Casimir bounds for a Heisenberg magnet on an infinite decorated chain of five sites per cell

Site i has spin sᵢ and spin vector Sᵢ (ħ = 1). H is the sum of h over all shifts of the site numbers by multiples of 5. Enclose the ground-state energy per cell, e₀, for
  (a) h = 4S₁·S₂ + S₂·S₃ + 4S₂·S₄ + 3S₂·S₇ + S₃·S₅ + S₄·S₉, with all spins 1/2
  (b) h = S₁·S₂ + 2S₂·S₃ + S₂·S₄ + 2S₂·S₇ + 2S₃·S₅ + S₄·S₉, with spin 1/2 on sites 1 and 2; 1 on sites 3, 4 and 5
  (c) h = 2S₁·S₂ + S₂·S₃ + S₂·S₄ + 2S₂·S₇ + 2S₃·S₅ + S₄·S₉, with spin 2 on sites 1 and 5; 1 on site 2; 3/2 on sites 3 and 4

Bounds are rounded outwards (lower ones down, upper ones up). Percentages come from the rounded numbers as printed.

(a) Giving each term its own lowest eigenvalue, e₀ ≥ −21/2. Larger blocks can do better, and the addition of angular momenta solves some of them. Translates of a term count as the same term.

If the spins of two groups of sites add up to p ≥ q, the scalar product of their spin vectors is at least −q(p + 1). Allowing stars (a site with some of its neighbours), write h as the sum of the left sides in
  (1/2)S₁·S₂ ≥ −(1/2)·(1/2)·(3/2) = −3/8
  S₃·S₅ ≥ −(1/2)·(3/2) = −3/4
  2S₂·(S₁ + S₄) ≥ −2·(1/2)·2 = −2
  (1/2)S₇·(S₂ + S₆ + S₉ + S₁₂) ≥ −(1/2)·(1/2)·3 = −3/4
  S₇·(S₂ + S₆ + S₈ + S₉ + S₁₂) ≥ −(1/2)·(7/2) = −7/4
  (1/2)S₉·(S₄ + S₇ + S₁₄) ≥ −(1/2)·(1/2)·(5/2) = −5/8
The shared terms add up: 1/2 + 2 + 1/2 + 1 = 4 for S₁·S₂; 2 + 1/2 + 1 + 1/2 = 4 for S₂·S₄; (1/2)·2 + 1·2 = 3 for S₂·S₇; (1/2)·2 = 1 for S₄·S₉. So e₀ ≥ −25/4 = −6.25. Allowing bipartite blocks (two groups with every bond between them) gains nothing.

For an upper bound, take the state, repeated every ten sites, with
  S₂ and S₁ + S₄ (spin 1) coupled to spin 1/2 up, with scalar product −1 and ⟨S₁ᶻ⟩ = ⟨S₄ᶻ⟩ = 1/3, ⟨S₂ᶻ⟩ = −1/6
  S₇ and S₆ + S₉ (spin 1) coupled to spin 1/2 down, with scalar product −1 and ⟨S₆ᶻ⟩ = ⟨S₉ᶻ⟩ = −1/3, ⟨S₇ᶻ⟩ = 1/6
  the singlets S₃·S₅ = S₈·S₁₀ = −3/4
In a group of sites at its largest spin p, Sᵢ acts as sᵢ/p times the group's spin, and an inner bond gives sᵢsⱼ. The moments follow from a rule: if spins p and q are coupled to total spin S with Sᶻ = S, the first has the mean z component [S(S+1) + p(p+1) − q(q+1)]/(2S + 2). A bond between separate factors of the state gives ⟨Sᵢᶻ⟩⟨Sⱼᶻ⟩. Two cells give e₀ ≤ [4·(−1/2) + 4·(−1/2) + 3·(−1/6)·(1/6) − 3/4 + (1/3)·(−1/3) + 4·(−1/2) + 4·(−1/2) + 3·(1/6)·(−1/6) − 3/4 + (−1/3)·(1/3)]/2 = −89/18 ≤ −4.9444.

Hence −6.25 ≤ e₀ ≤ −4.9444, a gap of 26% of the trial energy's depth below the spectrum's mean (at 0).

(b) Term by term, e₀ ≥ −45/4.

Allowing stars, write h as the sum of the left sides in
  S₃·S₅ ≥ −1·2 = −2
  S₇·(S₂ + S₆ + S₈ + S₉ + S₁₂) ≥ −(1/2)·(9/2) = −9/4
  S₃·(S₂ + S₅) ≥ −1·(5/2) = −5/2
  (1/2)S₉·(S₄ + S₁₄) ≥ −(1/2)·1·3 = −3/2
Here 1 + 1 = 2 for S₃·S₅, S₂·S₃; 1·2 = 2 for S₂·S₇; (1/2)·2 = 1 for S₄·S₉. So e₀ ≥ −33/4 = −8.25. Allowing bipartite blocks gains nothing.

For an upper bound, take the state, repeated every ten sites, with
  S₂ + S₅ (spin 3/2) and S₃ coupled to spin 1/2 down, with scalar product −5/2 and ⟨S₂ᶻ⟩ = −5/18, ⟨S₃ᶻ⟩ = 1/3, ⟨S₅ᶻ⟩ = −5/9
  S₈ and S₇ + S₁₀ (spin 3/2) coupled to spin 1/2 up, with scalar product −5/2 and ⟨S₇ᶻ⟩ = 5/18, ⟨S₈ᶻ⟩ = −1/3, ⟨S₁₀ᶻ⟩ = 5/9
  S₁ᶻ = 1/2, S₄ᶻ = 1, S₆ᶻ = −1/2, S₉ᶻ = −1
Two cells give e₀ ≤ [(1/2)·(−5/18) + 2·(−5/6) − 5/18 + 2·(−5/18)·(5/18) + 2·(−5/3) − 1 + (−1/2)·(5/18) + 2·(−5/6) + (5/18)·(−1) + 2·(5/18)·(−5/18) + 2·(−5/3) − 1]/2 = −2129/324 ≤ −6.5709.

Hence −8.25 ≤ e₀ ≤ −6.5709, a gap of 26% of the trial energy's depth below the spectrum's mean (at 0).

(c) Term by term, e₀ ≥ −111/4.

Allowing stars, write h as the sum of the left sides in
  S₁·S₂ ≥ −1·3 = −3
  2S₃·S₅ ≥ −2·(3/2)·3 = −9
  S₇·(S₂ + S₆ + S₈ + S₉ + S₁₂) ≥ −1·8 = −8
  (1/2)S₉·(S₄ + S₁₄) ≥ −(1/2)·(3/2)·4 = −3
Here 1 + 1 = 2 for S₁·S₂; 1·2 = 2 for S₂·S₇; (1/2)·2 = 1 for S₄·S₉. So e₀ ≥ −23. Allowing bipartite blocks gains nothing.

For an upper bound, take the state, repeated every ten sites, with
  S₁₀ and S₈ coupled to spin 1/2 down, with scalar product −9/2 and ⟨S₈ᶻ⟩ = 1/2, ⟨S₁₀ᶻ⟩ = −1
  S₂ + S₆ + S₉ (spin 9/2) and S₇ coupled to spin 7/2 up, with scalar product −11/2 and ⟨S₂ᶻ⟩ = 77/81, ⟨S₆ᶻ⟩ = 154/81, ⟨S₇ᶻ⟩ = −7/9, ⟨S₉ᶻ⟩ = 77/54
  S₃ and S₅ coupled to spin 1/2 up, with scalar product −9/2 and ⟨S₃ᶻ⟩ = −1/2, ⟨S₅ᶻ⟩ = 1
  S₁ᶻ = −2, S₄ᶻ = −3/2
Two cells give e₀ ≤ [2·(−2)·(77/81) + (77/81)·(−1/2) + (77/81)·(−3/2) + 2·(−11/9) + 2·(−9/2) + (−3/2)·(77/54) + 2·(−22/9) + (−7/9)·(1/2) − 11/6 + 2·(−7/9)·(77/81) + 2·(−9/2) + (77/54)·(−3/2)]/2 ≤ −19.5078.

Hence −23 ≤ e₀ ≤ −19.5078, a gap of 18% of the trial energy's depth below the spectrum's mean (at 0).